Anticommutation bounds for Ising bonds with mixed axes on a 13-site fragment of the simple cubic lattice

With Pauli matrices X, Y, Z on 13 sites, H is the sum of
XᵢXⱼ on i–j = 2–5, 9–12
ZᵢZⱼ on i–j = 1–2, 1–4, 2–3, 3–8, 4–5, 4–7, 5–8, 6–7, 6–9, 6–11, 7–8, 7–10, 9–10, 10–13, 11–12, 12–13
Bound its lowest eigenvalue E₀.

Bounds, including those on the stars' eigenvalues, are rounded outwards (lower ones down, upper ones up). Percentages come from the printed bounds.

The 18 terms alone give E₀ ≥ −18×1 = −18. If strings P anticommute in pairs, (Σ cP)² = Σ c². Split H into such groups, and add up their minima:
  X₂X₅ + Z₁Z₂ ≥ −√2
  X₉X₁₂ + Z₆Z₉ ≥ −√2
  the 14 terms left, one by one, ≥ −14
So E₀ ≥ −2×√2 − 14×1 ≥ −16.829.

Halving some terms between two groups does better:
  0.5X₂X₅ + Z₂Z₃ ≥ −√1.25
  0.5X₂X₅ + Z₅Z₈ ≥ −√1.25
  0.5X₉X₁₂ + Z₁₁Z₁₂ ≥ −√1.25
  0.5X₉X₁₂ + Z₁₂Z₁₃ ≥ −√1.25
  the 12 terms left, one by one, ≥ −12
So E₀ ≥ −4×√1.25 − 12×1 ≥ −16.473.

Or split H into stars, each with half of each of one site's bonds. Their lowest eigenvalues are at least −1 for {1,3,11,13}, −1.119 for {2,5,9,12}, −1.5 for {4,6,8,10} and −2 for {7}, so E₀ ≥ −16.476.

From above, take a stabilizer state with Z₁Z₂ = Z₁Z₄ = Z₂Z₃ = Z₃Z₈ = Z₄Z₅ = Z₄Z₇ = Z₆Z₇ = Z₆Z₉ = Z₆Z₁₁ = Z₇Z₁₀ = Z₁₀Z₁₃ = Z₁₁Z₁₂ = −1. Then Z₅Z₈ = Z₁Z₂·Z₁Z₄·Z₂Z₃·Z₃Z₈·Z₄Z₅ = −1, Z₇Z₈ = Z₁Z₂·Z₁Z₄·Z₂Z₃·Z₃Z₈·Z₄Z₇ = −1, Z₉Z₁₀ = Z₆Z₇·Z₆Z₉·Z₇Z₁₀ = −1 and Z₁₂Z₁₃ = Z₆Z₇·Z₆Z₁₁·Z₇Z₁₀·Z₁₀Z₁₃·Z₁₁Z₁₂ = −1. The other 2 terms average 0, as each anticommutes with one of these (X₂X₅ with Z₁Z₂, X₉X₁₂ with Z₆Z₉). So E₀ ≤ −16×1 = −16.

A Lanczos vector on 8192 states certifies E₀ ≤ −16.24621. Relative to that upper bound, the groups are 1.4% off, the stars 1.4% and the stabilizer state 1.5%. A moment bound minimizes ⟨H⟩ requiring only ⟨O†O⟩ ≥ 0, for O in the span of 1 and:
  the 39 single Paulis (25 moments after symmetry): no gain over −18
  the 18 terms, knowing only which anticommute (Lovász): E₀ ≥ −16.24622, <0.001% off
  the terms, with their true products (37 moments): E₀ ≥ −16.24622, <0.001% off
  + all strings on a site or bond (71 moments, 0.1 s): E₀ ≥ −16.24622, <0.001% off
  + products of touching terms (161 moments, 0.1 s): E₀ ≥ −16.24622, <0.001% off
  + products of any two terms (487 moments, 1 s): E₀ ≥ −16.24622, <0.001% off

Uncertified means of each type of term:
term | Lovász | last relaxation | a ground state
XX | −0.243 | −0.243 | −0.243
ZZ | −0.985 | −0.985 | −0.985